Bounds on the spin states of a ligand-centred triangle of three spin-1 ions, with a hole

The cluster has eight orbitals and nine electrons, with model parameters in eV:
- ions A, B and C: orbitals d₁ and d₂ at ε = −2.4; U = 4, J = 0.8
- ligand L: orbitals x and y at ε = 0; no interaction
Each atom has Σ εᵢnᵢ + U Σ nᵢ↑nᵢ↓, plus Kanamori's (U − 5J/2)nᵢnⱼ − 2J Sᵢ·Sⱼ + J(c†ᵢ↑c†ᵢ↓cⱼ↓cⱼ↑ + h.c.) for each pair of its orbitals. The hopping −t Σσ (c†ᵢσ cⱼσ + h.c.) has t = 0.8 for A(d₁)–L(x); t = −0.4 for B(d₁)–L(x) and C(d₁)–L(x); t = 0.69 for B(d₁)–L(y); t = −0.69 for C(d₁)–L(y).

E(S) is this finite model's lowest energy with total spin S, measured from −9.6 eV, the rounded minimum without hopping. Which spin is lowest, and how much of the Hilbert space does a proof need?

Bounds are rounded outwards (lower ones down, upper ones up, after a tiny safety margin that can shift even round values). Unless stated otherwise, differences and percentages come from the printed numbers.

Write n(s) for an atom with n electrons and spin s. The atomic multiplets used below are
- A, B and C: 1(1/2) at −2.4; 2(1) at −3.2; 2(0) at −1.6; 3(1/2) at 0.8
- L: 0 for any filling

Sort the states of spin S into classes by the multiplet on each atom, merging classes that differ by a symmetry of the bond pattern. If a state's parts have lengths xₖ, then ⟨H⟩ ≥ Σ fₖxₖ² − 2Σ τₖₗxₖxₗ, where fₖ is class k's atomic energy and τₖₗ, for l < k, is the norm of the hopping between two classes. So this comparison matrix's lowest eigenvalue bounds E(S) from below. H also conserves the parity of the electron count in each of {A(d₁), B(d₁), C(d₁), L(x), L(y)}, A(d₂), B(d₂) and C(d₂), so each parity sector can have its own matrix, and E(S) is at least the least of their bounds. Numerically a lowest state lies in (even, odd, odd, odd) for S = 1/2 and 7/2. There the matrix has 21 classes for S = 1/2 and two classes for S = 7/2, of which the table lists the main ones.

class | A B C L | f | τ to earlier rows, S = 1/2 | τ to earlier rows, S = 7/2 | x² at the bound, S = 1/2 | true weight
1 | 2(1) 2(1) 2(1) 3(1/2) | 0 | – | – | 0.463 | 0.580
2 | 2(1) 2(1) 1(1/2) 4(0) | 0.8 | 1.20 to 1 | no such state | 0.255 | 0.283
3 | 2(1) 2(1) 2(0) 3(1/2) | 1.6 | 0.566 to 2 | no such state | 0.075 | 0.026
4 | 2(1) 2(0) 1(1/2) 4(0) | 2.4 | 1.06 to 3 | no such state | 0.018 | 0.0009
5 | 2(1) 2(0) 2(0) 3(1/2) | 3.2 | 0.692 to 4 | no such state | 0.003 | 0.00005
6 | 3(1/2) 2(1) 2(1) 2(0) | 4 | 1.22 to 1, 0.566 to 3 | no such state | 0.054 | 0.046
7 | 3(1/2) 2(1) 2(1) 2(1) | 4 | 0.978 to 1, 0.693 to 3 | 0.980 to 1 | 0.051 | 0.033
8 | 3(1/2) 2(1) 1(1/2) 3(1/2) | 4.8 | 1.13 to 2, 0.800 to 4, 0.979 to 6, 1.26 to 7 | no such state | 0.051 | 0.024
9 | 3(1/2) 1(1/2) 1(1/2) 4(0) | 5.6 | 1.38 to 8 | no such state | 0.002 | 0.0004
10 | 3(1/2) 2(1) 2(0) 2(0) | 5.6 | 1.08 to 3, 0.747 to 5, 0.800 to 8 | no such state | 0.008 | 0.0008
11 | 3(1/2) 2(1) 2(0) 2(1) | 5.6 | 0.883 to 3, 0.848 to 5, 0.566 to 8 | no such state | 0.006 | 0.001
12 | 3(1/2) 2(0) 1(1/2) 3(1/2) | 6.4 | 0.800 to 4, 0.799 to 9, 0.800 to 10, 0.980 to 11 | no such state | 0.002 | 0.0001
13 | 3(1/2) 3(1/2) 2(1) 1(1/2) | 8 | 1.19 to 6, 1.46 to 7, 0.927 to 10, 0.692 to 11 | no such state | 0.007 | 0.004
14 | 3(1/2) 3(1/2) 1(1/2) 2(0) | 8.8 | 1.20 to 8, 0.692 to 12, 0.980 to 13 | no such state | 0.002 | 0.0005
the rest | … | … | … | … | 0.003 | 0.0002

With their entries unrounded, the whole matrices' lowest eigenvalues are at least −1.6286 and −0.2272. Next, keep all states below a cut in f. Alone they give an upper bound. Keeping their coupling to the rest, whose own block is replaced by floors from its comparison matrix, gives a lower bound. For S = 1/2 the cuts keep 20, 68, 576, 1598 and 2262 of 2352 states. The last row is a verified diagonalization, and the others took 58 s in all.

method | E(1/2) | E(3/2) | E(5/2) | E(7/2)
classes by charge alone | ≥ −1.8488 | ≥ −1.7513 | ≥ −1.4317 | ≥ −0.2272
classes by multiplet | ≥ −1.8294 | ≥ −1.8569 | ≥ −1.5590 | ≥ −0.2272
classes by multiplet and parity | ≥ −1.6286 | ≥ −1.6588 | ≥ −1.4623 | ≥ −0.2272
cut at 1 eV | [−1.629, −0.863] | [−1.659, −0.862] | [−1.463, −0.799] | [−0.228, 0.001]
cut at 3 eV | [−1.629, −0.909] | [−1.659, −0.908] | [−1.463, −0.844] | [−0.228, 0.001]
cut at 6 eV | [−1.4389, −1.3726] | [−1.4188, −1.3686] | [−1.2986, −1.2776] | [−0.2272, −0.2271]
cut at 10 eV | [−1.4077, −1.4068] | [−1.4012, −1.4005] | [−1.2981, −1.2980] | [−0.2272, −0.2271]
cut at 16 eV | [−1.4077, −1.4076] | [−1.4012, −1.4011] | [−1.2981, −1.2980] | [−0.2272, −0.2271]
all states | [−1.40765, −1.40764] | [−1.40118, −1.40117] | [−1.29808, −1.29807] | [−0.22711, −0.22710]

For S = 1/2 the multiplet bound in the sector shown misses the last row's upper end by 0.22096 eV, or 16% of |E(1/2)|, which measures the gain from hopping. Making the true state's couplings between classes all negative accounts for <0.1% of the unrounded slack; that part is interference around loops of classes. Finer classes needn't help: for S = 3/2 and 5/2, splitting the charge classes by multiplet lowers the bound. The ground state is a doublet, and the quartet is 6.46 to 6.48 meV higher. Given its upper bound, the rows down to the cut at 10 eV already exclude the other spins shown. Comparing the bounds by multiplet and parity with each other would wrongly favour S = 3/2.

With every hopping scaled, the bound by multiplet and parity and a numerical eigenvector give these brackets.

factor | E(1/2) | E(3/2) | E(5/2) | E(7/2) | width/|E(1/2)|
0.25 | [−0.1390, −0.1366] | [−0.1408, −0.1365] | [−0.1320, −0.1245] | [−0.01495, −0.01494] | 1.8%
0.5 | [−0.487, −0.464] | [−0.494, −0.464] | [−0.463, −0.427] | [−0.05913, −0.05912] | 5.0%
1.5 | [−3.367, −2.598] | [−3.376, −2.576] | [−2.743, −2.363] | [−0.48194, −0.48193] | 30%
2 | [−6.084, −3.978] | [−5.832, −3.937] | [−4.190, −3.545] | [−0.80001, −0.79999] | 53%